Two qubits with antisymmetric exchange, and one mode with longitudinal coupling

With Pauli matrices X, Y, Z and an untruncated oscillator a, in units of a's quantum,
H = 0.5(Z₁ + Z₂) + 0.5(X₁Z₂ − Z₁X₂) + a†a + (0.4Z₁ + 0.2Z₂)(a + a†).
Bound the ground energy E from below, by sums of squares and by constraints on the ground state's moments.

Bounds are rounded outwards (lower ones down, upper ones up). Gaps and percentages come from the printed numbers.

H is real. A Ritz state with up to 8 quanta gives E ≤ −1.66027804, which is S ≈ 0.246 below the uncoupled level at −1.414. Dropping the square A†A with A = 0.4Z₁ + 0.2Z₂ + a leaves −0.2 + 0.5(Z₁ + Z₂) + 0.5(X₁Z₂ − Z₁X₂) − 0.16Z₁Z₂, so E ≥ −1.7046, a gap of 0.18 S.

Any other squares A†A may be dropped too, if what remains acts on the qubits alone. Letting A combine a, a† and qubit operators of the same symmetry gives −1.6618, closing 97% of that gap. Further terms in A, the best pair first, with the runners-up in brackets:
Z₁Z₂a and Z₁Z₂a†: −1.6602806, 99.99% closed (in their place, the pair with Z₂a would reach about −1.6603537 and that with Z₁a −1.6606613).

Allowing every A that is linear in the oscillator is the same as minimizing ⟨H⟩ over moments of degree 2 with all ⟨A†A⟩ ≥ 0, and gives −1.66027805. An eigenstate also has ⟨[H, O]⟩ = 0.
A ground state has ⟨O†[H, O]⟩ ≥ 0 as well, since O cannot lower its energy. One case limits the fourth moment:
O = a²: ⟨0.8Z₁a†²a + 0.4Z₂a†²a + 2a†²a²⟩ ≤ 0.

With O running over the products whose commutator fits the degree, and ⟨Oᵢ†[H, Oⱼ]⟩ a positive matrix, these constraints leave the bound at −1.66027805, a gap of 4.1e-8 S, both at degree 2 (51 moments, 30 ms) and at degree 4 (125 moments, 0.1 s). The solver's residuals are bounded with the ground state's ‖aᵏψ‖ ≤ 0.6ᵏ, which follows from taking those powers for O. Maximizing ⟨H⟩ under all the constraints gives E ≤ −1.6602780 with no trial state.

With ⟨H⟩ held below the Ritz bound, the squares and commutators of degree 4, with the limits on fourth moments, enclose these moments of the equal mixture of ground states:
moment | optimum with squares of degree 2 (uncertified) | proved
⟨Z₁⟩ | −0.836 | [−0.8358, −0.8357]
⟨Z₂⟩ | −0.798 | [−0.7984, −0.7983]
⟨X₁Z₂⟩ | −0.525 | [−0.5249, −0.5248]
⟨Z₁X₂⟩ | 0.594 | [0.5944, 0.5945]
⟨Z₁a⟩ | −0.460 | [−0.4597, −0.4596]
⟨Z₂a⟩ | −0.425 | [−0.4246, −0.4245]
⟨a²⟩ | 0.269 | [0.2687, 0.2688]
⟨a†a⟩ | 0.254 | [0.2539, 0.2540]